Hydrogen in a 120° wedge of a ball with a harmonic potential: hypervirial bounds

In atomic units, H = −½∇² − 1/r + ½r² acts in the 3D continuum region r < 1.5, 0 < φ < 2π/3, with ψ = 0 at r = 1.5 and ψ = 0 on the flat part of the boundary. The wave function is regular at r = 0. Use moments of the density to locate E, the second level with the angular factor (sin θ)^(3/2) sin(3φ/2), and its force on the wall at r = R = 1.5, meaning −∂E/∂R at fixed potential. Levels are counted within that sector.

Bounds, including intermediate ones, are rounded outwards (lower ones down, upper ones up). Gaps come from the printed numbers.

With r = 1.5x and e = 4.5E, u = r × (radial function) obeys −u″ + Qu = eu, where Q = (15/4)/x² − 3/x + (81/16)x². Let ∫u² dx = 1 and w = u′(1)². For g(0) = 0, the commutator with g∂ + ∂g gives ⟨Dg⟩ = g(1)w, where Dg = ½g‴ + 2(e − Q)g′ − Q′g. So
  g = x: w = 2e + 3⟨1/x⟩ − (81/4)⟨x²⟩
  g = x²: w = 4e⟨x⟩ − (15/2)⟨1/x⟩ + 9 − (243/8)⟨x³⟩
  g = x³: w = 6e⟨x²⟩ − 12 + 15⟨x⟩ − (81/2)⟨x⁴⟩
  g = x⁴: w = 8e⟨x³⟩ − (21/2)⟨x⟩ + 21⟨x²⟩ − (405/8)⟨x⁵⟩
  g = x⁵: w = 10e⟨x⁴⟩ + 27⟨x³⟩ − (243/4)⟨x⁶⟩
  g = x⁶: w = 12e⟨x⁵⟩ + (45/2)⟨x³⟩ + 33⟨x⁴⟩ − (567/8)⟨x⁷⟩
  g = x⁷: w = 14e⟨x⁶⟩ + 60⟨x⁴⟩ + 39⟨x⁵⟩ − 81⟨x⁸⟩
  g = x⁸: w = 16e⟨x⁷⟩ + (231/2)⟨x⁵⟩ + 45⟨x⁶⟩ − (729/8)⟨x⁹⟩
If Dg > 0 inside and g(1) ≤ 0, the two sides have opposite signs, so no level has that e. Dg is linear in e, so checking two energies excludes all between. The windows below are placed knowing the levels, from local-energy bounds.

g = x − 12x² + 131x³ − 769x⁴ + 2077x⁵ − 2750x⁶ + 1755x⁷ − 433x⁸ has g(1) = 0 and
  x·Dg = e(2x − 48x² + 786x³ − 6152x⁴ + 20770x⁵ − 33000x⁶ + 24570x⁷ − 6928x⁸) + 93 − 1680x + (20079/2)x² − (64677/4)x³ − (10863/2)x⁴ + (18489/2)x⁵ + (458913/8)x⁶ − (582651/4)x⁷ + (779625/4)x⁸ − 142155x⁹ + (315657/8)x¹⁰.
At e = 34 that is 93 − 1612x + (16815/2)x² + (42219/4)x³ − (429199/2)x⁴ + (1430849/2)x⁵ − (8517087/8)x⁶ + (2758869/4)x⁷ − (162583/4)x⁸ − 142155x⁹ + (315657/8)x¹⁰, which stays above 1.5 on 0 < x < 1, coming closest near x = 0.74.
At e = 42 that is 93 − 1596x + (16047/2)x² + (67371/4)x³ − (527631/2)x⁴ + (1763169/2)x⁵ − (10629087/8)x⁶ + (3545109/4)x⁷ − (384279/4)x⁸ − 142155x⁹ + (315657/8)x¹⁰, which stays above 3.9 on 0 < x < 1, coming closest near x = 0.40.
This excludes 34 ≤ e ≤ 42.

g = 4x − 70x² + 562x³ − 2512x⁴ + 6484x⁵ − 9815x⁶ + 8587x⁷ − 4020x⁸ + 780x⁹ has g(1) = 0 and
  x·Dg = e(8x − 280x² + 3372x³ − 20096x⁴ + 64840x⁵ − 117780x⁶ + 120218x⁷ − 64320x⁸ + 14040x⁹) + 537 − 7374x + 34806x² − 52833x³ − (174573/4)x⁴ + 168564x⁵ − 2247x⁶ − 425043x⁷ + (5883345/8)x⁸ − 695547x⁹ + (732645/2)x¹⁰ − 78975x¹¹.
At e = 47 that is 537 − 6998x + 21646x² + 105651x³ − (3952621/4)x⁴ + 3216044x⁵ − 5537907x⁶ + 5225203x⁷ − (18300975/8)x⁸ − 35667x⁹ + (732645/2)x¹⁰ − 78975x¹¹, which stays above 1.6 on 0 < x < 1, coming closest near x = 0.44.
At e = 53 that is 537 − 6950x + 19966x² + 125883x³ − (4434925/4)x⁴ + 3605084x⁵ − 6244587x⁶ + 5946511x⁷ − (21388335/8)x⁸ + 48573x⁹ + (732645/2)x¹⁰ − 78975x¹¹, which stays above 0.51 on 0 < x < 1, coming closest near x = 0.78.
This excludes 47 ≤ e ≤ 53.

Local-energy bounds show that the second level is the only one between e = 53 and 98, with the next Δ ≈ 63.2 higher. For each degree of g, linear programs extend chains of excluded windows inwards from those two values until the steps become small, each aimed part of the way to the known level and checked exactly. On what is left, any g with g(1) = 1 puts w between the extremes of Dg.
degree | new windows | e ≥ | e ≤ | gap/Δ | w ≥ | w ≤ | seconds
4 | 0 | 53 | 98 | 0.71 | – | – | 0.05
6 | 0 | 53 | 98 | 0.71 | – | – | 0.06
8 | 0 | 53 | 98 | 0.71 | – | – | 0.09
10 | 3 | 61 | 98 | 0.59 | – | – | 0.2
12 | 13 | 65.0 | 68.1 | 0.049 | 129.3 | 135.5 | 0.6
14 | 11 | 65.96 | 66.33 | 0.0059 | 131.23 | 131.93 | 0.7
16 | 11 | 66.111 | 66.141 | 4.7e-4 | 131.512 | 131.570 | 0.9
The best of these give 14.6913 ≤ E ≤ 14.6980, and the force w/(2R³) = w/6.75 lies between 19.4832 and 19.4919.

The eigenfunction has e ≈ 66.1, ⟨1/x⟩ ≈ 2.201, ⟨x⟩ ≈ 0.5556 and ⟨x²⟩ ≈ 0.3612 (uncertified), so the first relation reads w ≈ 132.2 + 6.6 − 7.3 ≈ 132.